Concavity between exact solutions for a sextic potential on the line

(a) A particle on the line has H = −d²/dx² + V with V = x⁶/16 − x⁴/4 − 3x²/2 (ħ²/2m = 1). E₀ is its lowest energy among odd states. Enclose E₀ using nearby potentials whose lowest states are known in closed form.
(b) As in (a), with V = x⁶/16 − x⁴ + 9x²/4.

Bounds, including those on roots, are rounded outwards (lower ones down, upper ones up). Gaps and percentages come from the rounded numbers as printed.

(a) Writing ψ = xf(|x|) makes f a radial function in 3 dimensions, with ∇²f = f″ + 2f′/x and weight x². Below, x stands for |x|.

Let λ be the coefficient of x² in V, here −3/2. The lowest level E(λ) is a minimum of linear functions, so it is concave. With φ = e^(x²/4 − x⁴/16),
  Hφ = [(λ + 1)x² − 3/2]φ
  H(x²φ) = [(λ + 2)x⁴ − 7x²/2 − 6]φ
  H(x⁴φ) = [(λ + 3)x⁶ − 11x⁴/2 − 20x²]φ
At λ = −N − 1, H keeps polynomials of degree N in x², times φ. The N + 1 eigenfunctions so found have at most N nodes in x > 0, so they are the lowest.

N = 0, λ = −1: E = −3/2.

N = 1, λ = −2: the matrix [[−3/2, −6], [−1, −7/2]] has the characteristic polynomial E² + 5E − 3/4, with lowest root −5/2 − √7, between −5.1458 and −5.1457.

N = 2, λ = −3: the matrix [[−3/2, −6, 0], [−2, −7/2, −20], [0, −1, −11/2]] has the characteristic polynomial E³ + 21E²/2 + 3E/4 − 537/8, with lowest root between −9.711 and −9.7109.

The chord from N = 0 to 1 lies under the curve, so E₀ ≥ (1/2)(−1.5) + (1/2)(−5.1458) ≥ −3.3229. The chord from N = 2 to 1, continued, lies over it: E₀ ≤ (3/2)(−5.1457) − (1/2)(−9.711) ≤ −2.863.

A trial state does better. Take f = φ = x⁴ e^(−3x²/4), so that f′/φ = 4/x − 3x/2. Averaging over the normalized φ², ⟨xⁿ⁺²⟩/⟨xⁿ⟩ = (n + 11)/3, so ⟨1/x²⟩ = 1/3, ⟨x²⟩ = 11/3, ⟨x⁴⟩ = 143/9 and ⟨x⁶⟩ = 715/9. Then
  kinetic = ⟨9x²/4 − 12 + 16/x²⟩ = 33/4 − 12 + 16/3 = 19/12
  potential = ⟨x⁶/16 − x⁴/4 − 3x²/2⟩ = 715/144 − 143/36 − 11/2 = −649/144
and E₀ ≤ 19/12 − 649/144 = −421/144 < −2.9236.

So −3.3229 ≤ E₀ ≤ −2.9236, a gap of 14% of the height above the bottom of the well (2.92). Numerically (uncertified) E₀ ≈ −3.19478. On the same scale the lower bound misses it by 4.4%, and the upper bounds −2.8630 and −2.9236 by 11% and 9.3%.

(b) Let λ be the coefficient of x² in V, here 9/4. With φ = e^(x² − x⁴/16),
  Hφ = [(λ − 11/4)x² − 6]φ
  H(x²φ) = [(λ − 7/4)x⁴ − 14x² − 6]φ
  H(x⁴φ) = [(λ − 3/4)x⁶ − 22x⁴ − 20x²]φ
At λ = 11/4 − N, H keeps polynomials of degree N in x², times φ.

N = 0, λ = 11/4: E = −6.

N = 1, λ = 7/4: the matrix [[−6, −6], [−1, −14]] has the characteristic polynomial E² + 20E + 78, with lowest root −10 − √22, between −14.6905 and −14.6904.

N = 2, λ = 3/4: the matrix [[−6, −6, 0], [−2, −14, −20], [0, −1, −22]] has the characteristic polynomial E³ + 42E² + 492E + 1464, with lowest root between −24.1157 and −24.1156.

The chord from N = 0 to 1 lies under the curve, so E₀ ≥ (1/2)(−6) + (1/2)(−14.6905) ≥ −10.3453. The chord from N = 2 to 1, continued, lies over it: E₀ ≤ (3/2)(−14.6904) − (1/2)(−24.1157) ≤ −9.9777.

A trial state does better. Take f = φ = x^(41/2) e^(−5x²/4), so that f′/φ = 41/(2x) − 5x/2. Averaging over the normalized φ², ⟨xⁿ⁺²⟩/⟨xⁿ⟩ = (n + 44)/5, so ⟨1/x²⟩ = 5/42, ⟨x²⟩ = 44/5, ⟨x⁴⟩ = 2024/25 and ⟨x⁶⟩ = 97152/125. Then
  kinetic = ⟨25x²/4 − 205/2 + 1681/(4x²)⟩ = 55 − 205/2 + 8405/168 = 425/168
  potential = ⟨x⁶/16 − x⁴ + 9x²/4⟩ = 6072/125 − 2024/25 + 99/5 = −1573/125
and E₀ ≤ 425/168 − 1573/125 < −10.0542.

So −10.3453 ≤ E₀ ≤ −10.0542, a gap of 5.8% of the height above the bottom of the well (5.06). Numerically (uncertified) E₀ ≈ −10.24264. On the same scale the lower bound misses it by 2.0%, and the upper bounds −9.9777 and −10.0542 by 5.2% and 3.7%.